Weighted clusters for the spin-1/2 ring-exchange model on the rhombus-decorated square lattice, K = 0.2

Spins 1/2 sit on the infinite square lattice with every bond replaced by two paths of two bonds. Its 2D cell has five sites (A, B1 to B4), and B1(0,1) is B1 shifted by (0,1) cells. Each cell's eight bonds are equivalent, with J = 1: A–B1, A–B1(0,1), A–B2, A–B2(1,0), A–B3, A–B3(−1,0), A–B4, A–B4(0,1).
H = Σ J Sᵢ·Sⱼ + K Σ R counts each bond once, with K = 0.2 and ħ = 1. Each cell has a term R on the rings A–B1(0,1)–A(0,1)–B4(0,1) and A–B2(1,0)–A(1,0)–B3. It is the cyclic permutation of the four spins plus its inverse. Bound the ground-state energy per site, e.

Bounds are rounded outwards (lower ones down, upper ones up), and a tiny safety margin can shift even round values. Gaps and percentages come from the printed numbers.

Let c be the mean of ⟨S·S⟩ over the bonds and r that of ⟨R⟩ over the rings. Then e = 1.6 c + 0.08 r. One bond has S·S = −3/4, 1/4 at total spin 0, 1, with levels −0.75, 0.25. R lies between −2 and 2. Term by term, e ≥ −(8/5) × 0.75 − (2/5) × 0.4 = −1.3600.

Any state bounds e from above. These repeat a unit along the given cell vectors, perhaps with commuting or disjoint gates on top, so that interval arithmetic can evaluate them on the infinite lattice.
optimized unit | repeated by | e ≤
five unentangled spins | (1,0) (0,1) | −0.4 + 10⁻⁶
one 15-site cluster | (1,0) (0,3) | −0.4606
one 15-site cluster joined by three 4-site gates | (1,1) (1,−2) | −0.4872

For Anderson's cluster bound, spread one cell's total couplings, 8 for c and 0.4 for r, over the matching terms in a cluster, to make an operator W. Averaged over its symmetry copies, ⟨W⟩ = 5e in the ground state, so e ≥ λ/5 for its lowest eigenvalue λ. The weights can be tuned, and other terms added with weights that cancel over equivalent places, since neither changes that average. These are six of 41 clusters tried with tuned weights, each the best trade-off of bound and simplicity in its size range, except IV, picked as a weaker contrast:
I, a bond with four of its eight neighbours: A, B1, B4, A(0,−1), B1(0,1), B4(0,1)
II, a bond with six of its eight neighbours: A, B1, B4, A(0,−1), B3, B3(−1,0), B2, B2(1,0)
III, A with its eight neighbours and two further sites: A, B1, B2, B2(1,0), B1(0,1), B3, B3(−1,0), B4, B4(0,1), A(1,0), A(−1,0)
IV, an octagon with four of its 20 neighbours: A, B1, A(0,−1), B2(0,−1), A(−1,−1), B1(−1,0), A(−1,0), B2, B4, B3(−1,0), B4(−1,0), B3(−1,−1)
V, A with its eight neighbours and four further sites: A, B1, B2, B3, B4, B1(0,1), B2(1,0), B3(−1,0), B4(0,1), A(1,0), A(−1,0), A(0,1), A(0,−1)
VI, a bond with its eight neighbours and six further sites: A, B1, B4, A(0,−1), B1(0,1), B4(0,1), B3, B3(−1,0), A(0,1), B2, B2(1,0), B1(0,−1), B4(0,−1), A(1,0), A(−1,0), A(0,−2)

The table has certified lower bounds on e, with the number of free weights in brackets. The gap is from a row's best bound to the best trial state's energy, relative to 0.5072, that state's depth below the infinite-temperature energy 0.02.
cluster | sites | bonds | equal weights | tuned weights | added pair terms | added four-site terms | gap | seconds
I | 6 | 6 | −0.6317 | −0.5953 (2) | −0.5953 (3) | −0.5953 (6) | 21% | <0.1
II | 8 | 8 | −0.5891 | −0.5585 (2) | −0.5585 (3) | −0.5527 (6) | 13% | 0.2
III | 11 | 12 | −0.5601 | −0.5125 (2) | −0.5103 (5) | −0.5039 (34) | 3.3% | 0.7
IV | 12 | 16 | −0.5597 | none free | none free | none free | 14% | <0.1
V | 13 | 16 | −0.5768 | −0.5031 (1) | none free | none free | 3.1% | 0.4
VI | 16 | 20 | −0.5719 | −0.5026 (10) | −0.4971 (33) | not run | 2.0% | 27
On VI, tuned weights close 82% of the gap from −0.5719 and added pair terms 6.5%. The 11 sites of III beat the 12 of IV by 0.0558.

Number the sites of V from 1 to 13. Each row's terms share its weight evenly.
for | terms | equal weight | mean in a ground state of that W | tuned weight
c | 1–2, 1–3, 1–4, 1–5, 1–6, 1–7, 1–8, 1–9 | 4 | −0.287 | 7.5
c | 2–13, 3–11, 4–10, 5–13, 6–12, 7–10, 8–11, 9–12 | 4 | −0.463 | 0.5
r | 1–6–12–9, 1–7–10–4, 11–3–1–8, 13–2–1–5 | 0.4 | 0.286 | 0.4
Equal weights let c be −0.463 on 2–13 but −0.287 on the equivalent 1–2. Tuning gives these two terms the weights 0.063 and 0.94, and both means become −0.306 in a mixture of the tuned W's lowest states. For total Sᶻ = 1/2, 3/2, 5/2, 7/2, 9/2, W's lowest levels are −2.5155, −2.5155, −2.4971, −2.4625, −2.4081, and no other sector goes below the least of them. With these rounded weights, interval Cholesky factorization proves W ≥ −2.5155, so e ≥ −0.5031.

The best lower bound is the table's entry for VI with added pair terms, whose certificate isn't printed. So −0.4971 ≤ e ≤ −0.4872, which is 0.0872 to 0.0971 below the unentangled state's −0.4. Diagonalizing 20 sites with periods (2,0) (0,2) gives an uncertified −0.4954.
uncertified mean | optimum of cluster VI | best trial state | difference × coefficient in e
c | −0.3033 | −0.3025 | 0.0013
r | −0.1462 | −0.0402 | 0.0085
The last column adds up to 0.0098, which differs from cluster VI's gap of 0.0099 owing to rounding.

Retuning cluster V, without added terms, at other values of K gives these bounds, beside its uncertified means:
K | e ≥ | c | r
−0.4 | −0.5440 | −0.29 | 0.46
−0.2 | −0.5143 | −0.31 | 0.28
0 | −0.5001 | −0.31 | 0.07
0.4 | −0.5265 | −0.29 | −0.43
0.6 | −0.5725 | −0.26 | −0.67
1 | −0.6953 | −0.21 | −0.89
Used as a trial state at another K, the original ground state has energy e + (0.4 r)(K − 0.2), which can't be below that row's bound. Since e ≤ −0.4872, K = 0.4 gives r ≥ (−0.5265 + 0.4872)/0.08 ≥ −0.492 and K = 0 gives r ≤ (−0.5001 + 0.4872)/(−0.08) ≤ 0.162.